Casimir bounds for spins 5/2 on a polyhedron of 2 triangles, 6 quadrilaterals and 2 pentagons

All 12 sites have spin s = 5/2. H = Σ J Sᵢ·Sⱼ over 20 bonds:
J = 1 on the path 1–2–…–12, 1–4, 1–10, 2–9, 3–6, 3–8, 3–9, 5–11, 7–12, 9–12
Bound E₀, the lowest of its 2.2×10⁹ energies, by splitting H into solvable pieces.

Bounds, including those in the coupled state's steps, are rounded outwards (lower ones down, upper ones up). Gaps, the slack and its shares come from the printed numbers.

If H is a sum of pieces, E₀ is at least the sum of their lowest eigenvalues. S(A) sums the spins on the sites A, so S(A)² = Σ s(s+1) + 2Σ Sᵢ·Sⱼ. Two such spins of sizes a and b, coupled to c (written a ⊗ b → c), have S(A)·S(B) = [c(c+1) − a(a+1) − b(b+1)]/2. Images are under the 4 symmetries generated by (1 7)(2 8)(4 6)(10 12) and (3 9)(4 10)(5 11)(6 12).

Minimizing each bond, E₀ ≥ −20×(5/2)×(5/2 + 1) = −175. That would need S₃·S(2,4,6,8,9) = −5×8.75 = −43.75, below its minimum −33.75.

A star is a site with some of its neighbours. A linear program shares the couplings among stars:
  0.5 S₃·S(2,4,6,8,9) ≥ −0.5×(5/2)×(25/2 + 1) = −16.875; likewise S₉·S(2,3,8,10,12)
  0.5 S₃·S(2,4,6,8) ≥ −0.5×(5/2)×(10 + 1) = −13.75; likewise S₉·S(2,8,10,12)
  S₁·S(2,4,10) ≥ −(5/2)×(15/2 + 1) = −21.25; likewise S₇·S(6,8,12)
  0.5 S₅·S(4,6,11) ≥ −0.5×(5/2)×(15/2 + 1) = −10.625; likewise S₁₁·S(5,10,12)
  0.5 S₅·S(4,6) ≥ −0.5×(5/2)×(5 + 1) = −7.5; likewise S₁₁·S(10,12)
Pairs in several pieces get their full J: 2×0.5 = 1 on 2–3, 3–4, 3–9, 4–5, 5–11 (and pairs equivalent by symmetry). So E₀ ≥ −2×16.875 − 2×13.75 − 2×21.25 − 2×10.625 − 2×7.5 = −140. No weights do better: ⟨Sᵢ·Sⱼ⟩ = −8.75 on 1–2, 7–8; −6.25 on 1–4, 1–10, 2–3, 2–9, 3–8, 3–9, 5–11, 6–7, 7–12, 8–9; −7.5 on 3–4, 3–6, 4–5, 5–6, 9–10, 9–12, 10–11, 11–12 obeys all such inequalities at this energy. But it makes S(2,3,9)² = 26.25 + 2×(−3×6.25) = −11.25, below its minimum 0.75.

Adding triangles:
  S₁·S(2,4,10) ≥ −(5/2)×(15/2 + 1) = −21.25; likewise S₇·S(6,8,12)
  0.5 S₃·S(2,4,6) ≥ −0.5×(5/2)×(15/2 + 1) = −10.625; likewise S₃·S(4,6,8), S₉·S(2,10,12) and S₉·S(8,10,12)
  0.5 S₅·S(4,6,11) ≥ −0.5×(5/2)×(15/2 + 1) = −10.625; likewise S₁₁·S(5,10,12)
  0.25 S(2,3,9)² ≥ 0.25×(1/2)×(3/2) = 0.1875; likewise S(3,8,9)²
  0.5 S₅·S(4,6) ≥ −0.5×(5/2)×(5 + 1) = −7.5; likewise S₁₁·S(10,12)
Pairs in several pieces get their full J: 2×0.5 = 1 on 2–3, 3–4, 3–9, 4–5, 5–11 (and pairs equivalent by symmetry). Subtract the squares' s(s+1) terms, 1.5×8.75 = 13.125. So E₀ ≥ −2×21.25 − 4×10.625 − 2×10.625 + 2×0.1875 − 2×7.5 − 13.125 = −134. Bicliques such as S(1,3)·S(2,4) gain nothing.

Any state's mean energy bounds E₀ from above. A collinear state with 2, 4, 6, 8, 10, 12 down frustrates 3–9, 5–11 and gives −18×6.25 + 2×6.25 = −100. In a coupled state Sᵢ acts as gᵢS(A) (projection theorem), with g = 1 at first. Joining A to B adds the energy K times the product S(A)·S(B), where K = Σ J gᵢgⱼ over the bonds between them:
  Align S(1,7,9) to 15/2: g = 1/3.
  Align S(2,8) to 5: g = 1/2.
  Align S(4,6) to 5: g = 1/2.
  Align S(10,12) to 5: g = 1/2.
  S(10,12) with S₁₁, 5 ⊗ 5/2 → 5/2: product (8.75 − 30 − 8.75)/2 = −15, K = 2×1×(1/2) = 1, energy −15; g scales by (30 − 15)/8.75 = 12/7 and −5/7.
  S(1,7,9) with S(10,11,12), 15/2 ⊗ 5/2 → 5: product (30 − 63.75 − 8.75)/2 = −21.25, K = 4×1×(1/3)×(6/7) = 8/7, energy −170/7; g scales by (63.75 − 21.25)/30 = 17/12 and −5/12.
  S(1,7,9,10,11,12) with S₃, 5 ⊗ 5/2 → 15/2: product (63.75 − 30 − 8.75)/2 = 12.5, K = 1×(17/36) = 17/36, energy 425/72; g scales by (30 + 12.5)/63.75 = 2/3 and 1/3.
  S(1,3,7,9,10,11,12) with S(2,8), 15/2 ⊗ 5 → 5/2: product (8.75 − 63.75 − 30)/2 = −42.5, K = 4×1×(17/54)×(1/2) + 2×1×(1/3)×(1/2) = 26/27, energy −1105/27; g scales by (63.75 − 42.5)/8.75 = 17/7 and −10/7.
  S(1,2,3,7…12) with S₅, 5/2 ⊗ 5/2 → 5: product (30 − 8.75 − 8.75)/2 = 6.25, K = 1×(425/882) = 425/882, energy < 3.012; g scales by 1/2 and 1/2.
  S(1,2,3,5,7…12) with S(4,6), 5 ⊗ 5 → 0: product (0 − 30 − 30)/2 = −30, K = 2×1×(289/756)×(1/2) + 2×1×(17/42)×(1/2) + 2×1×(1/2)×(1/2) = 139/108, energy −695/18.
So E₀ ≤ −15 − 170/7 + 425/72 − 1105/27 + 3.012 − 695/18 < −109.90, with S = 0.

method | certified E₀ | relative gap to −115.18
20 bonds | ≥ −175.00 | 52%
+ 92 stars | ≥ −140.00 | 22%
+ 2 triangles | ≥ −134.00 | 16%
+ 7 bicliques | ≥ −134.00 | 16%
+ mixtures of S(A)², S(B)², S(A)·S(B) on pairs, ≤ 6 connected sites, stars or bicliques (0.3 s) | ≥ −123.35 | 7.1%
SDP, ⟨O†O⟩ ≥ 0 for O linear in the spins (23 moments, <0.1 s) | ≥ −143.67 | 25%
SDP, O quadratic (630 moments, 0.6 s) | ≥ −115.96 | 0.68%
collinear | ≤ −100.00 | 13%
coupled | ≤ −109.90 | 4.6%
matrix-product state (80 multiplets kept, S = 1, 5 s) | ≤ −115.18 | 0

Uncertified ⟨Sᵢ·Sⱼ⟩, averaged over images, in the matrix-product state (coupled state in brackets): −7.06 (−6.69) on 1–2, −6.17 (−5.90) on 1–4, −6.28 (−6.89) on 2–3, −6.83 (−6.07) on 3–4, 4.30 (5.90) on 3–9, −6.65 (−7.50) on 4–5, −1.60 (3.01) on 5–11. The last split's slack, −115.18 + 134 = 18.82, divides among its pieces by how far their means in that state (from unrounded correlations) exceed their minima:
piece | mean | minimum | share with images
0.5 S₅·S(4,6,11) | −7.45 | −10.625 | 34%
0.25 S(2,3,9)² | 2.43 | 0.1875 | 24%
S₁·S(2,4,10) | −19.4 | −21.25 | 20%
0.5 S₃·S(2,4,6) | −9.97 | −10.625 | 14%
0.5 S₅·S(4,6) | −6.65 | −7.5 | 9%
Rounding makes the shares total 101%.